Local-energy lower bounds in the ¹S sector of the two-electron ion with Z = 0.8

Two electrons move in continuous space around a fixed nucleus of charge 0.8. In atomic units,
H = p₁²/2 + p₂²/2 − 0.8/r₁ − 0.8/r₂ + 1/r₁₂.
The ¹S sector has L = 0, even parity and symmetry in the positions of 1 and 2. Its continuum starts at E∞ = −0.32, the 1s energy of the one-electron ion. Bound the bottom E₁ of its spectrum from below without knowing any higher level, with gaps relative to |E∞|.

Bounds are rounded outwards (lower ones down, upper ones up). Gaps come from the printed numbers, as does the final percentage, which is rounded up.

Barta's inequality. Take φ = exp(−S), which needn't be normalizable. Writing ψ = φf gives ⟨H⟩ = ∫ |φ|² Σᵢ|∇ᵢf|²/(2mᵢ) + ⟨Hφ/φ⟩, so E₁ is at least the infimum of the local energy Hφ/φ = V + Σᵢ(ΔᵢS − |∇ᵢS|²)/(2mᵢ). The poles of the potential V cancel if S's slope in each distance is exactly that pair's reduced mass times its attraction, here 1 × 0.8 and −0.5 × 1. That gives S₀ = 0.8r₁ + 0.8r₂ − 0.5r₁₂ and, with θᵢ the angle at particle i,
Hφ/φ = −0.89 + 0.4 cos θ₁ + 0.4 cos θ₂.
This is least on a straight line, since a stationary triangle would need all three cosines' coefficients to share a strict sign. With particle 1, 2 or 3 in the middle it is −0.89, −0.89 or −0.09, so E₁ ≥ −0.89. Dropping the repulsion gives −0.64, which is better. From above, 154 Hylleraas terms reach only −0.31947842, so the bound is E₁ ≤ E∞ ≤ −0.32000000.

Cubic corrections. Take S = S₀ + P/(ℓ² + r₁² + r₂²) with ℓ = 4, where the cubic P leaves those slopes unchanged wherever two particles meet. Hφ/φ is concave in P, so the best P solves a convex problem. Its terms were dropped one at a time, always the one least missed on a sample of triangles. The table admits them in the reverse order, and gives the best bound so far:
term added | E₁ ≥ | gap/|E∞|
(r₁ + r₂)(r₁r₂ − r₁₂²) | −0.89 | 1.8
r₁₂² | −0.691 | 1.2
(r₁³ + r₂³) | −0.542 | 0.69
r₁₂³ | −0.524 | 0.64
[r₁r₂(r₁ + r₂ − r₁₂) + r₁₂(r₁² + r₂²)/2] | −0.464 | 0.45
(r₁² + r₂²) | −0.437 | 0.37
With all the terms, ℓ = 0.9 gives −0.505, ℓ = 2 gives −0.467 and ℓ = 10 gives −0.533.

Certificates. Clearing denominators turns Hφ/φ − E into a polynomial of degree 11, and its Bernstein coefficients are checked to be nonnegative on boxes of size and shape that cover all triangles, however large. With P's coefficients rounded, which can cost a little,
P = 0.53r₁₂² − 0.27(r₁ + r₂)(r₁r₂ − r₁₂²) proves E₁ ≥ −0.693;
P = 1.3r₁₂² − 0.39(r₁³ + r₂³) − 0.13(r₁ + r₂)(r₁r₂ − r₁₂²) proves E₁ ≥ −0.55;
P = 1.2(r₁² + r₂²) + 0.69r₁₂² − 0.76(r₁³ + r₂³) − 0.31r₁₂³ − 0.52(r₁ + r₂)(r₁r₂ − r₁₂²) + 0.54[r₁r₂(r₁ + r₂ − r₁₂) + r₁₂(r₁² + r₂²)/2] proves E₁ ≥ −0.44. On a few triangles, the local energy of S₀ compares as follows with that for the last P, whose three parts use the unrounded slopes:
r₁, r₂, r₁₂ | Hφ/φ for S₀ | S's three slopes | V | terms linear in S | quadratic term | Hφ/φ
1, 5, 4 | −0.89 | 0.818, 0.169, −0.0257 | −0.71 | 0.80 | −0.37 | −0.28
1, 5, 6 | −0.09 | 0.920, 0.306, −0.106 | −0.79 | 0.93 | −0.35 | −0.21
2, 3, 4 | −0.27 | 0.766, 0.546, −0.0962 | −0.417 | 0.373 | −0.355 | −0.399
2, 10, 10 | −0.46 | 0.883, 0.0127, 0.0240 | −0.38 | 0.42 | −0.39 | −0.35
4, 5, 1 | −0.89 | 0.561, 0.312, −0.323 | 0.64 | −0.41 | −0.39 | −0.16
6, 8, 10 | −0.33 | 0.530, 0.179, 0.0817 | −0.133 | 0.028 | −0.201 | −0.306

What holds the cubic bound down at ℓ = 4. The dual optimum (uncertified) is a distribution over the triangles where Hφ/φ is least, here with r₁ ≤ r₂. Each row merges nearby triangles and shows the heaviest:
weight | r₁, r₂, r₁₂
49% | 3.01, 3.01, 5.33
14% | infinitely large, as 1.00 : 1.00 : ≈ 0 (flat)
12% | ≈ 0, 2.68, 2.68 (flat)
11% | 1.11, 1.11, ≈ 0 (flat)
9% | infinitely large, as ≈ 0 : 1.00 : 1.00 (flat)
5% | infinitely large, as 0.23 : 0.94 : 1.00
< 1% | all others

Higher degrees. Take S = S₀ + P/(ℓ² + r₁² + r₂²)ⁿ, with P of degree 2n + 1 and ℓ from a coarse scan:
n | coefficients | ℓ | E₁ ≥ | gap/|E∞| | seconds
1 | 6 | 4 | −0.437 | 0.37 | 0.4
2 | 23 | 4 | −0.32722 | 0.023 | 3
3 | 55 | 3 | −0.32000321 | 1.0e-5 | 5
At n = 3 the search stopped at its tolerance, 1e-5 of the energy.
So −0.32000321 ≤ E₁ ≤ −0.32000000. That doesn't decide whether the outer electron binds, but any binding is under 0.0011% of |E∞|.